Bottom of the lowest band, from local energies, in a body-centred tetragonal lattice with space group I4̄2d

A particle in the infinite continuum has H = −∇² + V, where

V = −5 C₁
C₁ = cos(2x + y) cos z − cos(2x − y) sin z + cos(x + 2y) sin z + cos(x − 2y) cos z

The coordinates are the phases bᵢ·r of the conventional cell's reciprocal basis, so ∇² = ∂x² + ∂y² + 0.75∂z², with energies in units of ħ²b₁²/2m. Reciprocal vectors G = (h, j, l) have integer entries with h + j + l even, and |G|² = h² + j² + 0.75l². Bound the least energy E₀, which is measured from V's mean.

Bounds are rounded outwards (lower ones down, upper ones up). Percentages come from the printed numbers.

Term by term V ≥ −(5×4) = −20, and subdividing the cell proves V ≥ v = −12.5. To improve on E₀ ≥ −12.5, write H = (∇ + ∇S)†·(∇ + ∇S) + ε, with S real and periodic. Here ε = V + ∇²S − |∇S|² is the local energy of exp(−S). The first term is nonnegative and annihilates exp(−S), so min ε ≤ E₀ ≤ max ε (Barta).

Build S from C₁. Each symmetrized wave C below has −∇²C = tC, so its coefficient in ∇Cᵢ·∇Cⱼ is that in CᵢCⱼ times (tᵢ + tⱼ − t)/2.

wave | t | size at most
C₁ | 5.75 | 4
C₂ = sin x sin y sin 2z | 5 | 1
C₃ = cos 2x sin 2z − cos 2y sin 2z | 7 | 2
C₄ = sin 3x sin y − sin x sin 3y | 10 | 2
C₅ = cos 3x cos y cos 2z + cos x cos 3y cos 2z | 13 | 2
C₆ = cos 4x sin 2z − cos 4y sin 2z | 19 | 2
C₇ = cos 4x cos 2y + cos 2x cos 4y | 20 | 2
C₈ = sin 3x sin 3y sin 2z | 21 | 1
C₉ = sin 4x sin 2y cos 2z − sin 2x sin 4y cos 2z | 23 | 2

C₁² = 1 + C₂ + (1/2) C₃ + C₄ + C₅ − (1/2) C₆ + (1/2) C₇ − C₈ − (1/2) C₉, so |∇C₁|² = 23/4 + (13/4) C₂ + (9/8) C₃ + (3/4) C₄ − (3/4) C₅ + (15/8) C₆ − (17/8) C₇ + (19/4) C₈ + (23/8) C₉

For S = s₁C₁, ε has mean −5.75 s₁², and its terms include C₁ times −5 − 5.75 s₁.

The coefficient −20/23 would make ∇²S cancel V. Tuned for a term-by-term estimate, S = −0.35 C₁ gives
ε = −0.704375 − 2.9875 C₁ − 0.398125 C₂ − 0.1378125 C₃ − 0.091875 C₄ + 0.091875 C₅ − 0.2296875 C₆ + 0.2603125 C₇ − 0.581875 C₈ − 0.3521875 C₉.
The waves add up to at most 15.258 in size, so E₀ ≥ −15.97, which is no better than v.

Tuned for the true minimum, S = −0.48 C₁ gives
ε = −1.3248 − 2.24 C₁ − 0.7488 C₂ − 0.2592 C₃ − 0.1728 C₄ + 0.1728 C₅ − 0.432 C₆ + 0.4896 C₇ − 1.0944 C₈ − 0.6624 C₉.
Subdivision proves −5.98 ≤ ε ≤ 5.6 everywhere.

Since min ε is concave in S, it can be maximized numerically, and then proved by subdivision. The listed waves join S in order of their terms' sizes in the last ε above. The shortfall is measured from the upper end of −3.906 ≤ E₀ ≤ −3.905, which Ritz's method and a Schur complement give in 519 fully symmetric functions (the ground state is positive, so it has that symmetry).

waves in S | rounded coefficient of C₁ | E₀ ≥ | relative shortfall | time
C₁ | −0.48 | −5.98 | 53% | 0.1 s
+ C₈, C₉ | −0.58 | −5.73 | 47% | 1.4 s
+ C₂, C₆, C₇ | −0.63 | −5.07 | 30% | 0.6 s
+ C₃, C₄, C₅ | −0.60 | −4.64 | 19% | 0.8 s
+ 9 more from the previous row's ε | −0.65 | −4.44 | 14% | 1.1 s

Add one wave to C₁ and optimize again, for six of the eight others. C₂ with a rounded coefficient of −0.019 gives E₀ ≥ −5.89 (removing 4.3% of the shortfall), C₇ with 0.030 gives −5.65 (16%) and C₈ with −0.032 gives −5.85 (6.3%). C₃, C₆ and C₉ each remove little or nothing.

Second-order perturbation theory gives −5²×1/5.75 ≈ −4.348, which is provably too low, by about 11% of |E₀|.